A one-dimensional cluster A₃B with contact forces

The real line holds three bosons A of mass 1 and one particle B of mass 1. H = Σpᵢ²/2mᵢ + Σgᵢⱼδ(xᵢ − xⱼ) over six pairs (ħ = 1), where g(AA) = 0 and g(AB) = −1. Is A₃B stable, and where is the bottom E of its spectrum?

Decimal bounds, including those on the margin of stability, are rounded outwards (lower ones down, upper ones up). Percentages come from the printed bounds.

A pair of reduced mass μ has the cusp exp(−κ|x|), with κ = −μg: κ(AA) = 0 × 1/2 = 0 and κ(AB) = 1 × 1/2 = 1/2. So AB is bound at −½ × 1/2 × 1 = −1/4.

Hall–Post: the internal kinetic energy is the sum of the pairs' relative ones with weights (mᵢ + mⱼ)/4, and each weight divides that pair's energy. That gives E ≥ −3 × (1/4)/(1/2) = −3/2 = −1.5000.

Barta: E is at least the least Hψ/ψ of any positive ψ. The product ψ of the six cusps cancels every δ, and decays in each gap at the rate a = Σκ of the pairs spanning it. With vᵢ = −∂ᵢ ln ψ/mᵢ, the two orderings up to reflection have
ordering | a | v | Hψ/ψ = −Σ½mv² | probability
AAAB | 1/2, 1, 3/2 | −1/2, −1/2, −1/2, 3/2 | −1/8 − 1/8 − 1/8 − 9/8 = −3/2 | 1/4
AABA | 1/2, 1, 1/2 | −1/2, −1/2, 1/2, 1/2 | −1/8 − 1/8 − 1/8 − 1/8 = −1/2 | 3/4
The least value, in AAAB, proves E ≥ −3/2 = −1.5000. The probabilities go as 1/Πa, and averaging gives E ≤ −3/4 = −0.7500.

The v need not be a gradient. Squaring ∂ᵢ + mᵢvᵢ proves E ≥ −max Σ½mv² whenever the separation speeds of two neighbours, before and after their exchange, add up to at least −2g: 0 for AA and 2 for AB. The optimum rounds to this, with v reversed and negated in mirror images.
ordering | v | Σ½mv²
AAAB | −0.38, −0.38, −0.38, 1.12 | 0.8438
AABA | −0.62, −0.62, 0.38, 0.88 | 0.8438
In AABA, for instance, AA has 2 × 0 = 0, AB has 1 + 1 = 2 with ABAA and BA has 0.5 + 1.5 = 2 with AAAB. Hence E ≥ −0.8438.

For an upper bound, let the rate in a gap depend freely on the two groups that it separates: a = 0.64 for A–A₂B, 1.3 for B–A₃ and 1.1 for A₂–AB.
ordering | probability | v | Σ½mv² | contacts Σga
AAAB | 0.3299 | −0.64, −0.46, −0.2, 1.3 | 1.176 | −1.3
AABA | 0.6701 | −0.64, −0.46, 0.46, 0.64 | 0.6212 | −1.1 − 0.64 = −1.74
The unrounded entries give E ≤ −0.7907, and sums of 3, 8 and 24 such functions, with identical particles told apart and then symmetrized, give −0.8028, −0.8066 and −0.8078 (0.79 s).

Against E ≤ −0.8078, relative gaps are 86% for Hall–Post, 86% for Barta and 4.5% for the unrounded v, whose bound is −0.8438 (5 ms). Uncertified, the optimum's multipliers (and the trial state) give probability 0.563 (0.634) to AABA and 0.437 (0.366) to AAAB, while ⟨δ⟩ is 0.28 (0.32) for AA and 0.56 (0.54) for AB.

The same bound on the fragments gives thresholds of at least −0.5359 for A + A₂B, −1/4 for A₂ + AB and 0 for B + A₃. So A₃B is stable, by at least 0.2719, or about 34% of |E|.